A heptomino in the magnetic field B = 2.5

■ ■ ■ ·
■ ■ ■ ■

These unit squares have the origin at the picture's lower left corner. Bound the lowest eigenvalue λ₁ of the continuum (−i∇ − A)², with curl A = B and hard walls.

Bounds, including that on |A|, are rounded outwards (lower ones down, upper ones up). Percentages come from the printed bounds.

The flux is 2.5×7/2π = 2.79 quanta. Take A = B(−0.8y + 0.8, 0.2x − 0.4).

hull corner | A/B | squared
(0, 0) | (0.8, −0.4) | 0.8
(4, 0) | (0.8, 0.4) | 0.8
(4, 1) | (0, 0.4) | 0.16
(3, 2) | (−0.8, 0.2) | 0.68
(0, 2) | (−0.8, −0.4) | 0.8

So |A| ≤ 0.895B, and by the triangle inequality no √λₙ moves faster than 0.895 per unit of B. If the bound so carried for level n exceeds Ritz value n − 1, Lehmann–Goerisch restores tight lower bounds below n. Each step thus spends at least one level. At B = 0, where Lehmann–Goerisch starts the chain from Liu's bound on a higher level, 3.4981 ≤ λ₁ ≤ 3.4982. Each row carries one bound to the next field, checks it against the Ritz value below it, and encloses λ₁ there.

at the old B | new B | carried bound | Ritz | λ₁
λ₁₅ ≥ 38.33 | 0.44 | (√38.33 − 0.3938)² ≥ 33.60 | λ₁₄ ≤ 33.40 | 3.515 to 3.516
λ₁₄ ≥ 33.30 | 0.58 | (√33.30 − 0.1253)² ≥ 31.86 | λ₁₃ ≤ 31.72 | 3.528 to 3.529
λ₁₃ ≥ 31.55 | 0.86 | (√31.55 − 0.2506)² ≥ 28.79 | λ₁₂ ≤ 28.67 | 3.564 to 3.565
λ₁₂ ≥ 28.56 | 1.02 | (√28.56 − 0.1432)² ≥ 27.04 | λ₁₁ ≤ 26.81 | 3.591 to 3.592
λ₁₁ ≥ 26.77 | 1.24 | (√26.77 − 0.1969)² ≥ 24.77 | λ₁₀ ≤ 24.56 | 3.635 to 3.636
λ₁₀ ≥ 24.51 | 1.3 | (√24.51 − 0.0537)² ≥ 23.98 | λ₉ ≤ 23.75 | 3.649 to 3.650
λ₉ ≥ 23.73 | 1.54 | (√23.73 − 0.2148)² ≥ 21.68 | λ₈ ≤ 21.56 | 3.709 to 3.711
λ₈ ≥ 21.52 | 2.06 | (√21.52 − 0.4654)² ≥ 17.41 | λ₇ ≤ 17.24 | 3.874 to 3.875
λ₇ ≥ 17.22 | 2.18 | (√17.22 − 0.1074)² ≥ 16.34 | λ₆ ≤ 16.21 | 3.918 to 3.919
λ₆ ≥ 16.19 | 2.5 | (√16.19 − 0.2864)² ≥ 13.96 | λ₅ ≤ 13.57 | 4.04808 to 4.04814

After 10 steps with 931 quintic functions (1.9 s), 4.04808 ≤ λ₁ ≤ 4.04814, a width of 0.011% of the magnetic shift, which is about 4.04814 − 3.4981 = 0.55004. Also 6.359 ≤ λ₂ ≤ 6.360 and 9.753 ≤ λ₃ ≤ 9.756. The Landau bound λ₁ ≥ B reaches 62% of λ₁, and the diamagnetic bound, which is the field-free 3.4981, reaches 86%. Uncertified, the field-free state has the position covariance C ≈ [0.320, −0.009; −0.009, 0.131], so its shift B² det C/tr C ≈ 0.580 in the best linear gauge is 1.05 times the true one.